Ternary alloy on the diamond lattice: how to share the energy among clusters

The infinite diamond lattice has sites (0,0,0), (1,1,1), repeated with periods (2,2,0), (2,0,2) and (0,2,2), with metric R² = x² + y² + z². Each site holds an atom X, Y or Z. An X or Y has the energy −μ, and a pair of them has V, labelled by its symmetry class and species. Z has no energy.

class | R² | example | pairs per site
1 | 3 | (0,0,0) to (1,1,1) | 2
3 | 11 | (0,0,0) to (−3,1,1) | 6

Bound the ground-state energy per site, E₀, for (V₁_XX, V₁_YY, V₁_XY, V₃_XX, V₃_YY, V₃_XY, μ_X, μ_Y) = (6, 2, −6, 3, 2, 2, 5, 18), (20, 4, 15, −3, 4, −5, 12, 7) and (8, 6, −3, 2, −1, 2, 13, 20).

With θ and P the fractions of sites and of ordered pairs that hold those species, the energy per site is E = 2V₁_XX P₁_XX + 2V₁_YY P₁_YY + 4V₁_XY P₁_XY + 6V₃_XX P₃_XX + 6V₃_YY P₃_YY + 12V₃_XY P₃_XY − μ_X θ_X − μ_Y θ_Y. If a cluster's energy ε averages to E over its symmetry images, then E₀ ≥ min ε. Equal shares divide each coefficient by the number of such terms in the cluster. Optimized shares, from a linear program, move weight between terms that are congruent under the lattice's symmetries. Consistent marginals also allow differences of congruent products that are not in H, which average to zero too. Every bound is checked exactly on all states. The clusters need not be nested, and a site's letter also stands for its value.

sites | cluster | terms in θ_X, θ_Y, P₁_XX, P₁_YY, P₁_XY, P₃_XX, P₃_YY, P₃_XY | states up to symmetry
4 | a (2,−2,0), b (0,0,0), c (3,−1,1), d (1,1,1) | 4, 4, 2, 2, 4, 2, 2, 4 | 27
6 | a (1,−1,−1), b (2,−2,0), c (0,0,0), d (3,−1,1), e (1,1,1), f (2,0,2) | 6, 6, 6, 6, 12, 3, 3, 6 | 92
8 | a (1,−1,−1), b (3,1,−1), c (2,−2,0), d (0,0,0), e (3,−1,1), f (1,1,1), g (0,−2,2), k (2,0,2) | 8, 8, 6, 6, 12, 9, 9, 18 | 771

The 4-site cluster can be checked by hand. The table below lists its states up to symmetry, with their sums of the terms in θ_X, θ_Y, P₁_XX, P₁_YY, P₁_XY, P₃_XX, P₃_YY, P₃_XY, and their energies.
For (6, 2, −6, 3, 2, 2, 5, 18), equal shares for (θ_X, θ_Y, P₁_XX, P₁_YY, P₁_XY, P₃_XX, P₃_YY, P₃_XY) are (−5/4, −9/2, 6, 2, −6, 9, 6, 6), which gives ε₁ ≥ −47/4.
For (20, 4, 15, −3, 4, −5, 12, 7), equal shares are (−3, −7/4, 20, 4, 15, −9, 12, −15), which gives ε₂ ≥ −79/4.
For (8, 6, −3, 2, −1, 2, 13, 20), equal shares are (−13/4, −5, 8, 6, −3, 6, −3, 6), which gives ε₃ ≥ −39/2.

abcd | sums of its terms | 4ε₁ | 4ε₂ | 4ε₃
ZZZZ | 0, 0, 0, 0, 0, 0, 0, 0 | 0 | 0 | 0
ZZZX | 1, 0, 0, 0, 0, 0, 0, 0 | −5 | −12 | −13
ZZZY | 0, 1, 0, 0, 0, 0, 0, 0 | −18 | −7 | −20
ZZXX | 2, 0, 0, 0, 0, 0, 0, 0 | −10 | −24 | −26
ZZXY | 1, 1, 0, 0, 0, 0, 0, 0 | −23 | −19 | −33
ZZYY | 0, 2, 0, 0, 0, 0, 0, 0 | −36 | −14 | −40
ZXZX | 2, 0, 1, 0, 0, 0, 0, 0 | 14 | 56 | 6
ZXZY | 1, 1, 0, 0, 1, 0, 0, 0 | −47 | 41 | −45
ZXXZ | 2, 0, 0, 0, 0, 1, 0, 0 | 26 | −60 | −2
ZXXX | 3, 0, 1, 0, 0, 1, 0, 0 | 45 | 8 | 17
ZXXY | 2, 1, 0, 0, 1, 1, 0, 0 | −16 | −7 | −34
ZXYZ | 1, 1, 0, 0, 0, 0, 0, 1 | 1 | −79 | −9
ZXYX | 2, 1, 1, 0, 0, 0, 0, 1 | 20 | −11 | 10
ZXYY | 1, 2, 0, 0, 1, 0, 0, 1 | −41 | −26 | −41
ZYZY | 0, 2, 0, 1, 0, 0, 0, 0 | −28 | 2 | −16
ZYXX | 2, 1, 0, 0, 1, 0, 0, 1 | −28 | −31 | −34
ZYXY | 1, 2, 0, 1, 0, 0, 0, 1 | −9 | −70 | −5
ZYYZ | 0, 2, 0, 0, 0, 0, 1, 0 | −12 | 34 | −52
ZYYX | 1, 2, 0, 0, 1, 0, 1, 0 | −41 | 82 | −77
ZYYY | 0, 3, 0, 1, 0, 0, 1, 0 | −22 | 43 | −48
XXXX | 4, 0, 2, 0, 0, 2, 0, 0 | 100 | 40 | 60
XXXY | 3, 1, 1, 0, 1, 1, 0, 1 | 27 | 1 | 9
XXYY | 2, 2, 0, 0, 2, 0, 0, 2 | −46 | −38 | −42
XYXY | 2, 2, 1, 1, 0, 0, 0, 2 | 34 | −62 | 38
XYYX | 2, 2, 0, 0, 2, 1, 1, 0 | −34 | 94 | −78
XYYY | 1, 3, 0, 1, 1, 0, 1, 1 | −27 | 31 | −49
YYYY | 0, 4, 0, 2, 0, 0, 2, 0 | −8 | 100 | −56

For (6, 2, −6, 3, 2, 2, 5, 18), take species Y where x ≡ 0 mod 2; otherwise species X (2-site cell). Its moments (θ_X, θ_Y, P₁_XX, P₁_YY, P₁_XY, P₃_XX, P₃_YY, P₃_XY) are (1/2, 1/2, 0, 0, 1/2, 0, 0, 1/2), so E₀ ≤ −23/2. The table gives a lowest state of each cluster under equal shares, and its lower bounds. Gaps, in brackets, are relative to the ordering energy (a uniformly random configuration’s energy minus this one’s), −23/9 + 23/2 = 161/18. Consistent marginals gain nothing over optimized shares on these clusters. An entry “same” repeats the bound to its left.

sites | lowest state | equal | optimized
4 | ZXZY | −47/4 (2.8%) | same
6 | XYYXXY | −23/2 | same
8 | XZYYXXZY | −133/8 (57%) | −23/2

So E₀ = −23/2. On 8 sites equal shares pick XZYYXXZY, which, averaged over the cluster's symmetries, gives ⟨bˣ⟩ = 0 but ⟨aˣ⟩ = 1/2 (aˣ is 1 if a holds X, and otherwise 0), although these are congruent.

For (20, 4, 15, −3, 4, −5, 12, 7), take species Y where x + y − z ≡ 1 mod 8; species X for 4; otherwise species Z (4-site cell). Its moments are (1/4, 1/4, 0, 0, 1/16, 0, 0, 3/16), so E₀ ≤ −49/4. Gaps, in brackets, are relative to the ordering energy, −1/3 + 49/4 = 143/12.

sites | lowest state | equal | optimized | marginals
4 | ZXYZ | −79/4 (63%) | same | same
6 | ZXYXYZ | −55/3 (51%) | same | same
8 | ZXXYZYXY | −475/24 (63%) | −724/53 (12%) | −49/4

So E₀ = −49/4. On 8 sites optimized shares still allow ZZXXXXYZ (3/53), ZZXXYYXZ (3/53), ZZXYXYZZ (6/53), ZXXYZYZY (12/53), ZXYYXXYZ (21/53) and ZYXXZZZX (8/53), which give ⟨aʸcʸdʸkˣ⟩ = 2/53 but ⟨aʸbˣcʸeʸ⟩ = 0.

For (8, 6, −3, 2, −1, 2, 13, 20), take species X where x + y − z ≡ 0 mod 8; species Z for 5; otherwise species Y (4-site cell). Its moments are (1/4, 1/2, 0, 1/8, 3/16, 0, 3/8, 1/16), so E₀ ≤ −59/4. Gaps, in brackets, are relative to the ordering energy, −53/9 + 59/4 = 319/36.

sites | lowest state | equal | optimized | marginals
4 | XYYX | −39/2 (54%) | same | same
6 | XYYYYX | −53/3 (33%) | same | same
8 | XYYYXXZY | −151/8 (47%) | −201/13 (8.0%) | −74/5 (0.56%)

So −74/5 ≤ E₀ ≤ −59/4. On 8 sites optimized shares still allow XXYYYYYX (6/13), XYYYXXXY (4/13) and XYYYYYYX (3/13), which give ⟨aʸcʸfʸ⟩ = 3/13 but ⟨aʸbʸcʸ⟩ = 2/13.

The linear programs for the two largest clusters took 0.05 s on 6 sites and 0.3 s on 8 sites.